A strict-correlation bound on the ground state of two electrons hopping on 6 sites of a body-centred cubic lattice

A finite lattice model has two spin-½ electrons, at most two per site. With coordinates in units of 1/√3, the sites are A (2,0,0), B (1,1,1), C (0,0,2), D (0,2,2), E (2,2,2), F (1,3,3). The softened Coulomb pair energy 120/√(r² + 1) is rounded to w = 85, 79, 63, 56, 54, 44 at squared distances r² = 1, 4/3, 8/3, 11/3, 4, 19/3. A pair on one site has w = 120. With n_i counting the particles on site i, the Hamiltonian is Ĥ = T + W, where W is the total repulsion and T hops with amplitude −t = −30 along the bonds AB, BC, BD, BE, DF, EF. E₀ is its lowest eigenvalue.

Bounds are rounded outwards (lower ones down, upper ones up). Gaps come from the printed numbers.

The pair energies are
    A   B   C   D   E   F
A 120  85  63  54  63  44
B     120  85  85  85  63
C         120  79  63  56
D             120  79  85
E                 120  85
F                     120

Upper bounds. Without hopping, the best configuration (list of occupied sites) is AF, with repulsion 44, so E₀ ≤ 44. A trial vector from diagonalizing 36 states of least |S_z| gives E₀ ≤ −54.77, with ⟨n⟩ = A 0.21, B 0.61, C 0.15, D 0.33, E 0.33, F 0.37. Gaps are relative to the 98.77 that hopping gains.

Lower bounds. For any potential u, Ĥ = (T + Σ u_i n_i) + (W − Σ u_i n_i). The first part describes free fermions, and is at least the sum of its lowest filled levels, which are rounded down here. The second is classical, and is at least its minimum over the 21 configurations.
1. Take u = 0. The filled levels sum to −2·68.65 = −137.30. The classical minimum is 44, at AF. So E₀ ≥ −93.30 (gap 39%).
2. Take the mean field of the trial occupations, Σ_{j≠i} w_ij ⟨n_j⟩ + 60⟨n_i⟩, rounded and shifted: u = (0, 18, 13, 23, 23, 5). The filled levels sum to −2·52.88 = −105.76. The classical minimum is 63 − 36 = 27, at CE. So E₀ ≥ −78.76 (gap 24%).
3. Maximize over u, which is Kohn–Sham theory with the strictly correlated functional, and round: u = (0, 31, 9, 25, 25, 3). The filled levels sum to −2·48.89 = −97.78. The classical minimum is 54 − 25 = 29, at AD (tied with BD, BE, BF, CE and DE). So E₀ ≥ −68.78 (gap 14%).

Before u is rounded, mixtures of the free ground states and of the classical minima share one density, A 0.21, B 0.56, C 0.15, D 0.33, E 0.33, F 0.44 (uncertified; rounding makes them total 2.02). The determinant of the filled levels is itself a trial state, with energy at most −50.7. The gap of 14.01 has two sources: the trial vector lies 2.77 above step 3's sum of levels and 11.24 above its classical minimum. Eight of the vector's likeliest configurations are
configuration | repulsion W | Σu | W − Σu above its minimum | probability
BF | 63 | 34 | 0 | 0.156
BE | 85 | 56 | 0 | 0.117
BD | 85 | 56 | 0 | 0.116
BB | 120 | 62 | 29 | 0.069
AF | 44 | 3 | 12 | 0.062
DE | 79 | 50 | 0 | 0.061
AD | 54 | 25 | 0 | 0.048
EF | 85 | 28 | 28 | 0.044

Changing the hopping, with u optimized anew and each gap relative to that hopping's gain:
t | E₀ ≥, with u = 0 | E₀ ≥, best u | E₀ ≤ | gap
2 | 34.8 | 43.001 | 43.200 | 25%
5 | 21.1 | 36.73 | 39.39 | 58%
15 | −24.7 | −3.10 | 9.20 | 35%
30 | −93.3 | −68.78 | −54.77 | 14%
50 | −184.9 | −159.00 | −144.57 | 7.7%
200 | −871.3 | −844.13 | −829.18 | 1.7%